Mean-field theory and entanglement in a compass model in a field on two triangles that share a side

Each site has a spin ½ with Pauli matrices X, Y, Z, and a string is a product of these. Is the lowest energy of a product of single-site states also a lower bound on the lowest eigenvalue E₀?
  (a) H = −X₁X₂ − 2Z₁Z₃ − 2Y₂Y₃ − 3Z₂Z₄ − X₃X₄ − Z₁ − Z₂ − 2Z₃ − 2Z₄
  (b) H = −Y₁Y₂ − X₁X₃ − 3Z₂Z₃ − X₂X₄ − Y₃Y₄ − Z₁ − Z₂ − Z₃ − Z₄

Bounds are rounded outwards (lower ones down, upper ones up). Percentages come from the rounded numbers as printed.

(a) Such a product, with Bloch vectors (xᵢ, yᵢ, zᵢ), has the energy E = −x₁x₂ − 2z₁z₃ − 2y₂y₃ − 3z₂z₄ − x₃x₄ − z₁ − z₂ − 2z₃ − 2z₄. Each vector has length at most 1, so with one Lagrange multiplier for each site,
  L = 3(x₁² + z₁²) + 4(x₂² + y₂² + z₂²) + 4(x₃² + y₃² + z₃²) + 5(x₄² + z₄²) ≤ 16,
and completing the squares gives
  2E + L + 6 = (2y₂ − y₃)² + 3y₃² + (1/3)(3x₁ − x₂)² + (11/3)x₂² + (1/4)(4x₃ − x₄)² + (19/4)x₄² + (−z₁ + 2z₃ − 1)² + 2(z₁ − 1)² + (1/4)(4z₂ − 3z₄ − 1)² + (11/4)(z₄ − 1)².
So every product of single-site states, and every mixture of them, has E ≥ −(16 + 6)/2 = −11.

Now allow entanglement, and take these blocks side by side (unnormalized, with Z = 1 on ↑):
  |↑⟩ on site 1, with ⟨X₁⟩ = 0, ⟨Z₁⟩ = 1
  7|↑↑↑⟩ − |↓↓↑⟩ on sites 2, 3 and 4, with ⟨X₂⟩ = ⟨X₃X₄⟩ = 0, ⟨Z₂⟩ = ⟨Z₃⟩ = ⟨Z₂Z₄⟩ = 24/25, ⟨Z₄⟩ = 1, ⟨Y₂Y₃⟩ = 7/25
A term's mean is the product of its parts' means in the blocks. This gives ⟨H⟩ = −2·(24/25) − 2·(7/25) − 3·(24/25) − 1 − 24/25 − 2·(24/25) − 2 = −11.24. That is 2.2% deeper than the bound on products. So mean-field theory gives no lower bound, and every ground state is entangled.

On any set of mutually anticommuting strings P, Σ⟨P⟩² ≤ 1, because the operator Σ⟨P⟩P has the mean Σ⟨P⟩² and squares to that same number. These inequalities can be added with weights. The weighted sets
  1 × {X₁X₂, Z₁}
  2 × {X₁X₂, Z₁Z₃, Y₂Y₃}
  1 × {X₁X₂, Y₂Y₃, Z₂}
  2 × {Y₂Y₃, X₃X₄, Z₃}
  2 × {X₃X₄, Z₄}
  1 × {X₁X₂, Y₂Y₃, Z₂Z₄}
  2 × {Y₂Y₃, Z₂Z₄, X₃X₄}
add up to 5⟨X₁X₂⟩² + 2⟨Z₁Z₃⟩² + 8⟨Y₂Y₃⟩² + 3⟨Z₂Z₄⟩² + 6⟨X₃X₄⟩² + ⟨Z₁⟩² + ⟨Z₂⟩² + 2⟨Z₃⟩² + 2⟨Z₄⟩² ≤ 11. By Cauchy–Schwarz, with each squared coupling divided by its coefficient in that sum,
  ⟨H⟩² ≤ 11·(1/5 + 4/2 + 4/8 + 9/3 + 1/6 + 1 + 1 + 4/2 + 4/2) = 1958/15,
so all states have ⟨H⟩ ≥ −11.4252.

Hence −11.4252 ≤ E₀ ≤ −11.24, a gap of 1.6% of the trial energy's depth below the spectrum's mean (at 0). Numerically (uncertified) E₀ ≈ −11.3697, so the upper bound has 70% of the slack.

(b) Here E = −y₁y₂ − x₁x₃ − 3z₂z₃ − x₂x₄ − y₃y₄ − z₁ − z₂ − z₃ − z₄. With
  L = (x₁² + y₁² + z₁²) + 4(x₂² + y₂² + z₂²) + 4(x₃² + y₃² + z₃²) + (x₄² + y₄² + z₄²) ≤ 10,
we have
  2E + L + 4 = (x₁ − x₃)² + 3x₃² + (−x₂ + x₄)² + 3x₂² + (y₁ − y₂)² + 3y₂² + (−y₃ + y₄)² + 3y₃² + (z₁ − 1)² + (z₄ − 1)² + (1/4)(4z₂ − 3z₃ − 1)² + (7/4)(z₃ − 1)².
So every product of single-site states has E ≥ −(10 + 4)/2 = −7.

Now allow entanglement, and start from the state with Z₁ = Z₂ = Z₃ = Z₄ = 1. With c = cos θ and s = sin θ, U = exp(iθG/2) has U†PU = cP + i·sPG if P anticommutes with G. Apply U in turn for
  G = Y₁X₂, c₁ = 40/41, s₁ = 9/41
  G = Y₃X₄, c₂ = 40/41, s₂ = 9/41
  G = Y₁X₃, c₃ = 40/41, s₃ = −9/41
  G = Y₂X₄, c₄ = 40/41, s₄ = −9/41
Only products of the fixed strings have nonzero means in the starting state, so ⟨Y₁Y₂⟩ = s₁ = 9/41, ⟨X₁X₃⟩ = −c₁s₃ = 360/1681, ⟨Z₂Z₃⟩ = c₁c₂c₃c₄ = 2560000/2825761, ⟨X₂X₄⟩ = −c₁s₄ = 360/1681, ⟨Y₃Y₄⟩ = s₂c₃c₄ + s₁s₃s₄ = 9/41, ⟨Z₁⟩ = c₁c₃ = 1600/1681, ⟨Z₂⟩ = c₁c₄ = 1600/1681, ⟨Z₃⟩ = c₂c₃ = 1600/1681, ⟨Z₄⟩ = c₂c₄ = 1600/1681. This gives ⟨H⟩ = −9/41 − 360/1681 − 3·(2560000/2825761) − 360/1681 − 9/41 − 1600/1681 − 1600/1681 − 1600/1681 − 1600/1681 ≤ −7.3924. That is 5.6% deeper than the bound on products, so the ground state is entangled.

The weighted sets
  2 × {Y₁Y₂, X₁X₃, Z₁}
  3 × {Y₁Y₂, Z₂Z₃, X₂X₄}
  2 × {Y₁Y₂, X₂X₄, Z₂}
  3 × {X₁X₃, Z₂Z₃, Y₃Y₄}
  2 × {X₁X₃, Y₃Y₄, Z₃}
  2 × {X₂X₄, Y₃Y₄, Z₄}
add up to 7⟨Y₁Y₂⟩² + 7⟨X₁X₃⟩² + 6⟨Z₂Z₃⟩² + 7⟨X₂X₄⟩² + 7⟨Y₃Y₄⟩² + 2⟨Z₁⟩² + 2⟨Z₂⟩² + 2⟨Z₃⟩² + 2⟨Z₄⟩² ≤ 14. By Cauchy–Schwarz,
  ⟨H⟩² ≤ 14·(1/7 + 1/7 + 9/6 + 1/7 + 1/7 + 1/2 + 1/2 + 1/2 + 1/2) = 57,
so all states have ⟨H⟩ ≥ −√57 ≥ −7.5499.

Hence −7.5499 ≤ E₀ ≤ −7.3924, a gap of 2.1% of the trial energy's depth below the spectrum's mean (at 0). Numerically E₀ ≈ −7.4029, so the lower bound has 93% of the slack.